Finite-size gap criteria for a 4-state chain with a matrix-product ground state

On an infinite chain with the states |0⟩, |1⟩, |2⟩, |3⟩, Ω has amplitudes ⋯A(s₁)A(s₂)⋯, where
A(0) = [[0,0], [2,0]]
A(1) = [[0,2], [−1,2]]
A(2) = [[2,0], [2,1]]
A(3) = [[1,0], [0,0]]
In H = Σhᵢ, each h projects 2 adjacent sites on the kernel of their density matrix in Ω. Bound the bulk gap Δ.

All bounds are rounded outwards (lower ones down, upper ones up). The percentage width comes from the printed bounds, as does the percentage after “at least”, which is rounded down.

The entries of A(s₁)A(s₂) give the 2-site states that occur in Ω:
(1,1): 4|10⟩ − 2|11⟩ + 4|12⟩ + 4|22⟩ + 2|23⟩ + 2|32⟩ + |33⟩
(1,2): 4|11⟩ + 2|12⟩ + 4|21⟩ + 2|31⟩
(2,1): 4|02⟩ + 2|03⟩ + 4|10⟩ − 2|11⟩ + 2|12⟩ − |13⟩ + 2|20⟩ − |21⟩ + 6|22⟩ + 2|23⟩
(2,2): 4|01⟩ + 2|11⟩ + 2|12⟩ + 6|21⟩ + |22⟩
They span 4 of 16 dimensions. Products of length 1 span all 2×2 matrices and 2 sites have exactly 4 zero-energy states. So on any longer stretch those differ only by their end indices, and Ω is the infinite chain's only one. The range of h is the orthogonal complement, spanned by these vectors:
|00⟩
|30⟩
|03⟩ − |20⟩; |02⟩ − |03⟩ − |20⟩; |20⟩ − |23⟩ + |32⟩; |10⟩ − |20⟩ − |23⟩ − |32⟩; |01⟩ + |11⟩ + |13⟩ − |21⟩ + |23⟩; |03⟩ + 2|13⟩; |10⟩ + |11⟩ − |12⟩ − |31⟩ + |32⟩; |32⟩ − 2|33⟩; |02⟩ + |10⟩ + |12⟩ + |20⟩ − 2|22⟩ − |31⟩; |10⟩ − |11⟩ − 2|12⟩ + |13⟩ + |21⟩ + 2|31⟩ + |32⟩

H² is H plus anticommutators, and only those of overlapping terms can be negative. Projectors obey {h₁,h₂} ≥ −c(h₁ + h₂), where c² is the largest eigenvalue x < 1 of h₁h₂. Its distinct blocks with such an x above 0:
On the 62 states connected to |001⟩ h₁ and h₂ have ranks 46 and 46; x = 0.428
So c ≤ 0.655: H² ≥ (1 − 2c)H has coefficient −0.31 and fails.

Finite-size criteria. Let εₘ be the least nonzero level of m consecutive terms. Here ε₄ ≥ 0.2590, so for weights wⱼ the translates of (Σwⱼhⱼ)² sum to at least ε₄(Σwⱼ)²H/4, by Cauchy–Schwarz. That sum counts the products of terms n apart with weight qₙ = Σwⱼwⱼ₊ₙ. Compared with q₁H², it lacks only products of commuting terms, which are ≥ 0, and h² = h bounds its excess.
Knabe's flat weights: w = (1, 1, 1, 1), q = (4, 3, 2, 1), so 3H² + H ≥ (4²/4)·0.2590H, and Δ ≥ 0.012.
Gosset and Mozgunov's j(m + 1 − j): w = (2, 3, 3, 2), q = (26, 21, 12, 4), so 21H² + 5H ≥ (10²/4)·0.2590H, and Δ ≥ 0.0702.

The transfer map E(X) = ΣA(s)XA(s)ᵀ is [[5,0,0,4], [4,2,−2,4], [4,−2,2,4], [9,0,0,5]] on X₁₁,X₁₂,X₂₁,X₂₂. From (x + 1)x(x − 4)(x − 11) = 0 its top eigenvalue is λ = 11, with left eigenvector L = diag(3, 2) and right R = [[22,20], [20,33]]. The next in modulus is 4, so the correlation length is 0.989.

One site has density matrix [[88,36,128,0], [36,272,202,60], [128,202,333,66], [0,60,66,33]]/726. A single mode Σₓe^(ikx)(Oₓ − ⟨O⟩)Ω is orthogonal to Ω, so Δ is at most its energy f/S, where f and S are the Fourier sums over all x of ⟨O₀†HOₓ⟩ and of the connected Cₓ = ⟨O₀†Oₓ⟩. Cₓ and S come from unrounded values. The 9 best distinct bounds from the |s⟩⟨t|, with k the best multiple of π/2 or π/3 for each O:
O | ⟨O⟩ | C₀, C₁, C₂ | f | k | S | Δ ≤
|0⟩⟨0| | 4/33 | 116/1089, −16/1089, 16/11979 | 0.142 − 0.00975 cos k | π | 84/605 | 1.10
|0⟩⟨3| | 0 | 1/22, 0, 0 | 0.0617 − 0.00897 cos k | 0 | 1/22 | 1.17
|1⟩⟨0| | 6/121 | 0.119, 0.0376, 0.00811 | 0.1037 + 0.01277 cos k | 0 | 0.2184 | 0.534
|1⟩⟨1| | 136/363 | 0.234, −0.0773, 0.0104 | 0.1852 − 0.06695 cos k | π | 0.4116 | 0.613
|1⟩⟨2| | 101/363 | 0.381, 0.101, 0.0257 | 0.252 − 0.00151 cos k | 0 | 0.667 | 0.376
|1⟩⟨3| | 10/121 | 0.0386, −0.00683, −38/14641 | 0.03538 − 0.02051 cos k | π/3 | 0.03511 | 0.716
|2⟩⟨0| | 64/363 | 0.0901, −0.00905, 0.00789 | 0.118 − 0.0140 cos k | π | 0.123 | 1.08
|2⟩⟨1| | 101/363 | 0.297, 0.101, 0.0257 | 0.3426 + 0.09860 cos k | 0 | 0.5832 | 0.757
|2⟩⟨3| | 1/11 | 9/242, 1/121, −1/1331 | 0.04245 + 0.01564 cos k | π/3 | 0.04608 | 1.10
Optimizing a plane wave of one tensor B that replaces the A's on 1, 2, 3, 4 sites (12, 48, 192, 768 parameters, 3 s) gives Δ ≤ 0.1968, 0.19578, 0.19575, 0.19575 at k = 0.

The lower bounds from each length follow. A semidefinite program also finds a γ for which H² − γH splits into positive m-term pieces and positive distant products, so Δ ≥ γ.
m | largest matrix | εₘ ≥ | Knabe | Gosset–Mozgunov | unknowns in the program | γ | seconds
2 | 62 | 0.3457 | none | none | 57 | 0.159 | 0.05
3 | 254 | 0.2910 | none | none | 1713 | 0.19512 | 3
4 | 1022 | 0.2590 | 0.012 | 0.0702 | – | not run | 1

So 0.19512 ≤ Δ ≤ 0.19575, a width of 0.32% of the upper bound. The level ε₄ exceeds Δ by at least 32%.

Multiplying A(0) by t and rebuilding h gives these brackets, from γ on 3 terms and B on 3 sites:
t | correlation length | Δ
1/3 | 1.13 | 0.129 to 0.130
1/2 | 1.10 | 0.143 to 0.144
1 | 0.989 | 0.195 to 0.196
2 | 0.817 | 0.216 to 0.223
3 | 1.21 | 0.112 to 0.118